Delsarte–Yudin and Cohn–Woo three-point bounds for 55 particles on the sphere S¹⁴ with the logarithmic repulsion −ln r

N = 55 classical particles lie on the unit sphere in ℝ¹⁵, and r is the chord between two. The energy E sums −ln r over all 1485 pairs, and E₀ is its minimum.

Bounds are rounded outwards (lower ones down, upper ones up). The percentages that pairs and triples leave or close come from the printed bounds.

With t = x·y = 1 − r²/2, a pair has f(t) = −½ ln(2 − 2t). The zonal polynomials of S¹⁴ are P₁ = t, P₂ = (15t² − 1)/14, P₃ = (17t³ − 3t)/14, P₄ = (323t⁴ − 102t² + 3)/224, … By the addition theorem, each structure factor S_k = 1 + (2/55) Σ_pairs P_k(t) is a sum of squares. For h = Σ c_k P_k,
E = 1512.5 c₀ − 27.5 h(1) + Σ_pairs (f − h) + 27.5 Σ_(k≥1) c_k S_k,
so E₀ ≥ 1512.5 c₀ − 27.5 h(1) if h ≤ f and c₁, c₂, … ≥ 0.

Where should h touch f? The uniform moments are ⟨t^j⟩ = 0, 1/15, 0, 1/85, … If S₁ to S_m vanished, a particle's 54 partners would have Σ t^j = 55⟨t^j⟩ − 1 = −1, 8/3, −1, −6/17, … up to j = m. Rule m, the Gauss or Radau quadrature for these sums, puts w partners at each root t of a polynomial. As f's derivatives are nonnegative, its Hermite interpolant there is an h ≤ f. Each has c_k ≥ 0, and proves E₀ ≥ 27.5 Σ w f. The last column is the rule's own 1 + Σ w P_(m+1)(t), which no real configuration can make negative. All entries are calculated from the unrounded t and w.
m | polynomial | t (w) | f(t) | lower bound | S_(m+1)
1 | 54t + 1 | −0.019 (54) | −0.3557 | −528.3 | −2.8
2 | (t + 1)(159t − 5) | −1 (2.62), 0.031 (51.38) | −0.6931, −0.3306 | −517.02 | −2.0
3 | 117t² + 42t − 5 | −0.453 (11.12), 0.094 (42.88) | −0.5335, −0.2971 | −513.461 | 1.2
At m = 4 the rule needs w = −20 at t = −1. Rule 3 has S₅ = 1.4, S₆ = 0.88, S₇ = 0.88, S₈ = 1.0, S₉ = 1.0, and nothing negative up to k = 16, so by duality those degrees add nothing.

For an explicit h of degree 3, round the nodes to −0.5, −0.5, 0.1, 0.1 (doubled where h is tangent). Calculated unrounded and shown to 6 decimals, f's divided differences are
order 0: −0.549306, −0.549306, −0.293893, −0.293893
order 1: 0.333333, 0.425688, 0.555556
order 2: 0.153924, 0.216446
order 3: 0.104202
h = −0.549306 + 0.333333(t + 0.5) + 0.153924(t + 0.5)² + 0.104202(t + 0.5)²(t − 0.1)
= −0.346763 + 0.502888t + 0.247707t² + 0.104202t³
= −0.33025 + 0.521277 P₁ + 0.231193 P₂ + 0.085814 P₃.
Here f − h = (t + 0.5)²(t − 0.1)² f⁽⁴⁾(ξ)/24 ≥ 0, h(1) = 0.508034 and E₀ ≥ −513.48.

Could real particles follow rule 3? Call its shells A, B. The polynomials ℓ_a = Σ ℓ_ak P_k that are 1 on shell a and 0 on the others are 0.1722 − 1.8263 P₁, 0.8278 + 1.8263 P₁. Sums of their products would be uniform averages, so a pair in shell c, at t, would carry 55 Σ ℓ_ak ℓ_bk P_k(t)/n_k − ℓ_a(1)δ_bc − ℓ_b(1)δ_ac triangles with the other sides a and b, where n_k = 1, 15 counts harmonics. The table uses the unrounded t and ℓ.
ab on c | Gram determinant | count
AA on A | 0.197 | −0.604
AB on A | 0.619 | 10.729
BB on A | 0.769 | 32.146
AA on B | 0.619 | 2.784
AB on B | 0.769 | 8.341
BB on B | 0.975 | 33.534
The count is negative for AA on A. About one particle, each of its B partners would see others at azimuthal cosines −0.466 (×8.341), 0.086 (×33.534), so (from the unrounded values) their structure factors on S¹³ would start 0, 0, 0.22, 1.21, 1.34, 0.87.

For three distinct particles x, y, z let u = x·y, v = x·z, p = y·z − uv and q = (1 − u²)(1 − v²). The zonal polynomials of the azimuths about x become Q₀ = 1, Q₁ = p, Q₂ = (14p² − q)/13, Q₃ = (16p³ − 3pq)/13, Q₄ = (96p⁴ − 32p²q + q²)/65, Q₅ = (24p⁵ − 12p³q + pq²)/13, … Averaged over triples, M_k[i, j] = 53⟨u^i v^j Q_k⟩ + ⟨u^(i+j) (1 − u²)^k⟩ is positive semidefinite, by the same addition theorem, and the Gram determinant requires q ≥ p². A semidefinite program adds this up to total degree D, and interval arithmetic verifies its bound.
D | moments | nearest shells t (w) with w > 0.06, uncertified | lower bound | seconds
6 | 22 | −0.45 (11), −0.02 (2), 0.1 (41.1) | −513.440 | 0.2
8 | 40 | −0.51 (7), −0.29 (5.3), 0.1 (41.4), 0.38 (0.3) | −513.321 | 0.6
10 | 66 | −0.54 (3.4), −0.46 (5.5), −0.003 (21.6), 0.15 (23.5) | −513.292 | 1.9
12 | 101 | −0.64 (0.3), −0.49 (8.4), −0.05 (7.6), 0.04 (20.1), 0.16 (17.6) | −513.287 | 2.9
14 | 146 | −0.51 (7.2), −0.36 (1.9), 0.004 (22.4), 0.15 (22.2), 0.26 (0.2) | −513.284 | 10
16 | 203 | −0.52 (6.7), −0.38 (2.1), −0.14 (1.8), 0.02 (23.1), 0.15 (20.2) | −513.281 | 28

The best of 1000 numerical descents has, numerically, 6 kinds of site (14 + 12 + 9 + 8 + 8 + 4), with t from −0.763 to 0.292. Its verified energy gives −513.281 ≤ E₀ ≤ −513.098. Random positions average −487.20, so the correlation energy (the amount that the upper bound saves) is 25.90. Pairs alone leave 1.4% of the correlation energy. Triples close 5.8% of that at D = 6, 38.6% at D = 8, 46.6% at D = 10, 47.9% at D = 12, 48.8% at D = 14 and 49.6% at D = 16, leaving 0.71%.

At D = 8 the gain over pairs (uncertified) falls to 54% without M₀, 19% without M₁ and 44% without M₂. It stays above 95% without any one of q ≥ p², M₃ and M₄. At D = 16, S₁ to S₅ are 0, 0.00025, 0.00036, 1.3, 1.3 in the relaxed optimum (where 0 means under 10⁻⁴) and 0, 0.00093, 0.010, 1.4, 1.2 in the trial. On the trial, the certificate's slack comes from penalized triangles (69%), M₃ (15%), M₂ (10%) and smaller terms (6%). No pair's slack can exceed the gap, so interval bounds on it show that a ground state has every r ≥ 0.18.